Weighted Anderson clusters for the spin-(3/2, 1) Heisenberg asymmetric sawtooth chain with biquadratic exchange

Each cell n ∈ ℤ has spins aₙ and bₙ of lengths 3/2 and 1 (ħ = 1), and

H = Σₙ [aₙ·bₙ + 2 bₙ·aₙ₊₁ − 1.5 aₙ·aₙ₊₁ − 0.1 (aₙ·bₙ)² − 0.2 (bₙ·aₙ₊₁)² + 0.15 (aₙ·aₙ₊₁)²].

Bound the ground-state energy per cell, e, by sharing each coupling among its copies in a finite cluster, equally and then optimally.

Gaps come from the printed, rounded bounds.

If the translates of K add up to H, then e is at least K's lowest level. All bounds are verified and rounded outwards. On the consecutive sites a₁, b₁, a₂, equal shares give

K = a₁·b₁ + 2 b₁·a₂ − (3/2) a₁·a₂ − (1/10) (a₁·b₁)² − (1/5) (b₁·a₂)² + (3/20) (a₁·a₂)².

The sectors of K begin at 627/320 ≈ 1.959 for total spin 0 (1 multiplet), −4.518 for 1 (3), −10.162 for 2 (3), −4.601 for 3 (2) and 387/320 ≈ 1.209 for 4 (1). So e ≥ −10.162.

On the consecutive sites b₁, a₂, b₂, a₃ (written b₁…a₃), equal shares give

K = a₂·b₂ + b₁·a₂ + b₂·a₃ − (3/2) a₂·a₃ − (1/10) [(a₂·b₂)² + (b₁·a₂)² + (b₂·a₃)²] + (3/20) (a₂·a₃)².

The lowest sectors of K begin at −4.518 for total spin 0 (3 multiplets), −10.1851 for 1 (7), −8.674 for 2 (8) and −6.629 for 3 (6). So e ≥ −10.186.

The lowest multiplet has ⟨b₁·a₂⟩ = −2.22 and ⟨b₂·a₃⟩ = −2.09; ⟨(b₁·a₂)²⟩ = 5.31 and ⟨(b₂·a₃)²⟩ = 4.95. To first order, moving part of a positive coupling to a copy with a higher mean, or of a negative coupling to a copy with a lower mean, raises the level, though the joint optimum need not follow this for every copy. Optimizing and rounding gives

K = a₂·b₂ + 0.1 b₁·a₂ + 1.9 b₂·a₃ − 1.5 a₂·a₃ − 0.1 (a₂·b₂)² − 0.2 (b₁·a₂)² + 0.15 (a₂·a₃)².

The lowest sectors of K begin at −10.138 for total spin 1, −9.317 for 2, −9.225 for 3 and −4.601 for 4. So e ≥ −10.138. This cluster's −10.136 in the table below uses the shares before rounding.

Matrix-product states of bond dimension χ give e ≤ −9.353 (χ = 2), −9.585 (χ = 4), −9.635 (χ = 8) and −9.637 (χ = 16 to 48). For 7 of the 11 clusters tried, picked by their results, the table has the lower bound with equal shares, that level's total spin, and the bound with optimized shares. A gap is the distance to −9.637 as a fraction of that bound's depth below the infinite-temperature energy of −3/64.

cluster | spins | states | equal shares | total spin | gap | optimized | gap | time
a₁b₁a₂ | 3 | 48 | −10.162 | 2 | 5.5% | −10.162 | 5.5% | 0.01 s
b₁…a₃ | 4 | 144 | −10.186 | 1 | 5.7% | −10.136 | 5.2% | 0.04 s
a₁…a₃ | 5 | 576 | −9.932 | 5/2 | 3.1% | −9.834 | 2.1% | 0.2 s
b₁…a₄ | 6 | 1728 | −9.943 | 3/2 | 3.2% | −9.833 | 2.0% | 0.4 s
b₁…b₄ | 7 | 5184 | −10.047 | ½ | 4.3% | −9.833 | 2.0% | 12 s
a₁…a₄ | 7 | 6912 | −9.839 | 3 | 2.1% | −9.769 | 1.4% | 2 s
b₁…a₅ | 8 | 20736 | −9.853 | 2 | 2.3% | −9.758 | 1.3% | 8 s

So −9.758 ≤ e ≤ −9.637. The lower bound comes from the row b₁…a₅, whose shares are listed below. Optimized, a₁…a₃ already beats the −9.839 of seven spins with equal shares.

On b₁…a₅, the rounded shares below, listed from left to right, prove e ≥ −9.758. At the optimum, some state of the lowest level gives all copies of a term one mean. The means are uncertified.

term | copies' means at equal shares | new shares | common mean at the optimum | trial state
aₙ·bₙ | −1.79, −1.76, −1.70 | 0.35, 0.39, 0.26 | −1.706 | −1.660
bₙ·aₙ₊₁ | −2.28, −2.03, −2.03, −2.18 | 0.07, 0.81, 0.86, 0.26 | −2.113 | −2.111
aₙ·aₙ₊₁ | 2.05, 2.08, 2.13 | −0.28, −0.76, −0.46 | 2.090 | 2.044
(aₙ·bₙ)² | 4.26, 4.21, 4.10 | −0.02, −0.05, −0.03 | 4.106 | 4.023
(bₙ·aₙ₊₁)² | 5.52, 4.80, 4.80, 5.22 | −0.02, −0.08, −0.07, −0.03 | 5.027 | 5.023
(aₙ·aₙ₊₁)² | 4.80, 4.83, 4.90 | 0.06, 0.07, 0.02 | 4.849 | 4.795

Periodic rings have the uncertified energies per cell −9.8084 for 3 cells (below [−9.758, −9.637]) and −9.7099 for 4 (inside).

With coupling J on (aₙ·aₙ₊₁)², the cluster b₁…a₃ has these rounded best shares. The upper bounds use χ ≤ 16.

J | equal-share bound | shares of bₙ·aₙ₊₁ | (bₙ·aₙ₊₁)² | e ≥ | e ≤
0.075 | −10.559 | 0, 2 | −0.25, 0.05 | −10.515 | −9.997
0.225 | −9.813 | 0, 2 | −0.25, 0.05 | −9.765 | −9.278
0.3 | −9.442 | 0, 2 | −0.25, 0.05 | −9.391 | −8.920
0.45 | −8.701 | 0, 2 | −0.25, 0.05 | −8.643 | −8.207